How much frustration a ferromagnet on an eight-coordinated hexagonal net survives, J = (J₁, −1, −1)

Spins 1/2 sit on an infinite eight-coordinated hexagonal net. Its 3D cell has six sites (A1 to A6), and A6(1,1,0) is A6 shifted by (1,1,0) cells. Each cell's 24 bonds form three symmetry classes:
class 1, J₁ > 0: A1–A6, A1–A6(1,1,0), A2–A4, A2–A4(−1,0,0), A3–A5, A3–A5(0,−1,0) (making chains)
class 2, J₂ = −1: A1–A2, A1–A2(1,1,0), A1–A3, A1–A3(0,1,0), A2–A3(0,0,1), A2–A3(−1,0,1), A4–A5(0,0,1), A4–A5(0,−1,1), A4–A6, A4–A6(1,0,0), A5–A6, A5–A6(1,1,0) (making separate nets)
class 3, J₃ = −1: A1–A6(1,0,0), A1–A6(0,1,0), A2–A4(0,1,0), A2–A4(−1,−1,0), A3–A5(1,0,0), A3–A5(−1,−1,0) (making chains)
H = Σ J Sᵢ·Sⱼ counts each bond once, with ħ = 1. Bound J₁*, the largest J₁ at which the fully polarized state is a ground state.

Bounds are rounded outwards (lower ones down, upper ones up), and a tiny safety margin can shift even round values. Gaps and percentages come from the printed bounds.

Let p₁, p₂, p₃ average the singlet projector Π = 1/4 − S·S by class. A cell's energy exceeds the polarized state's by −6J₁p₁ + 12p₂ + 6p₃. Three spins obey aΠ₁₂ + bΠ₂₃ ≥ Π₁₃/(1/a + 1/b) for a, b > 0, like conductances in series. The path A1–A6(1,0,0)–A4–A6 spans a class-1 bond. Sharing each ferromagnetic coupling among that path's symmetry copies gives 1 to each of its two class-2 bonds and 1 to its one class-3 bond. So J₁* ≥ 1/(2 × 1 + 1) = 1/3.

To test a magnon, tilt the spins by small angles proportional to u = 0, 7, 3, −7, 0, −3 on A1, A2, A3, A4, A5, A6, changing sign with each step along the second axis. A bond's Π is then proportional to (Δu)², and by class Σ(Δu)² is 4 × 3² + 2 × 14² = 428, 4 × 3² + 4 × 4² + 4 × 7² = 296 and 4 × 3² = 36. So J₁* ≤ (296 + 36)/428 = 83/107 < 0.776.

Each of these optimized states lies below the polarized one for J₁ over its entry, by interval arithmetic.
state | J₁* ≤
one magnon, with Bloch phases (120°, 120°, 180°) per cell | 0.667
18 unentangled spins, repeated by (1,2,0) (1,1,−1) (1,−1,0), with p₁ = 0.38 | 0.708
one 12-site and one 6-site cluster, repeated by (1,2,0) (1,1,−1) (1,−1,0), with p₁ = 0.42 | 0.671
one 12-site and one 6-site cluster joined by four 4-site and one 2-site gate, repeated by (1,2,0) (1,1,−1) (1,−1,0), with p₁ = 0.43 | 0.662
A search for compact bound states of two, three or four magnons found none that beats one magnon.

Spread the coefficients of −6J₁p₁ + 12p₂ + 6p₃ over a cluster to make an operator W, perhaps with added terms whose weights cancel over equivalent places. If W ≥ 0, then summing its symmetry copies shows that no state lies below the polarized one, so J₁* ≥ J₁. Here are six of 50 clusters tried with tuned weights, each the best trade-off of bound and simplicity in its size range, except V, picked as a weaker contrast:
I, a square with two of its 22 neighbours: A1, A6, A1(0,−1,0), A6(1,0,0), A3, A4
II, a class-3 bond with six of its 14 neighbours: A1, A6(1,0,0), A6, A1(0,−1,0), A3, A4, A5(1,0,0), A2(1,1,0)
III, a square with six of its 22 neighbours: A1, A6, A1(0,−1,0), A6(1,0,0), A3, A4, A2, A5, A2(1,0,0), A5(0,−1,0)
IV, A1 with its eight neighbours and four further sites: A1, A6, A6(1,1,0), A2, A2(1,1,0), A4, A4(0,1,0), A6(1,0,0), A6(0,1,0), A3, A3(0,1,0), A1(0,1,0), A1(0,−1,0)
V, a square with eight of its 22 neighbours and one further site: A1, A3, A5, A3(0,1,0), A2(0,0,−1), A2(1,1,−1), A1(0,0,−1), A6, A6(1,1,0), A3(−1,0,0), A3(1,1,0), A5(1,1,0), A5(−1,−1,0)
VI, a square with ten of its 20 neighbours: A1, A2, A4, A6, A6(1,0,0), A2(1,1,0), A1(0,−1,0), A4(0,1,0), A2(1,0,0), A6(1,1,0), A3, A5(0,0,1), A5, A3(0,0,1)
The table has the best J₁ at which a search by Newton's method certified each, to 0.001, with the number of free weights in brackets.
cluster | sites | equal weights | tuned weights | added pair terms | added four-site terms | gap relative to 0.662 | seconds
I | 6 | 0.399 | none free | none free | none free | 40% | <0.1
II | 8 | 0.375 | 0.437 (4) | 0.437 (5) | 0.438 (15) | 34% | 0.7
III | 10 | 0.396 | 0.462 (2) | none free | none free | 30% | 2
IV | 13 | 0.405 | 0.480 (8) | 0.508 (18) | not run | 23% | 9
V | 13 | 0.351 | 0.472 (8) | 0.489 (18) | not run | 26% | 11
VI | 14 | 0.393 | 0.496 (10) | 0.513 (25) | not run | 23% | 20

At J₁ = 0.49, number the sites of VI from 1 to 14 and share out these weights evenly:
Π, class 1, total −2.94: −1.54 over 1–4, 2–3; −0.7 over 1–10, 3–9; −0.6 over 5–7, 6–8; −0.1 over 11–13, 12–14
Π, class 2, total 12: 3.6 over 1–2, 3–4; 2.5 over 1–6, 3–5; 2 over 1–11, 3–12; 0.4 over 2–14, 4–13; 1.1 over 7–9, 8–10; 2.2 over 7–11, 8–12; 0.2 over 9–14, 10–13
Π, class 3, total 6: 2.7 over 1–5, 3–6; 3.3 over 2–8, 4–7
Interval Cholesky factorization proves W ≥ 0.0060 outside the polarized multiplet, where it vanishes, so J₁* ≥ 0.49. The table's 0.496 comes from a separate certificate at that J₁, with the weights tuned to seven decimals.

The best lower bound is the table's entry for VI with added pair terms, whose certificate isn't printed. So 0.513 ≤ J₁* ≤ 0.662. Cluster VI closes 55% of the distance from 1/3 to 0.662.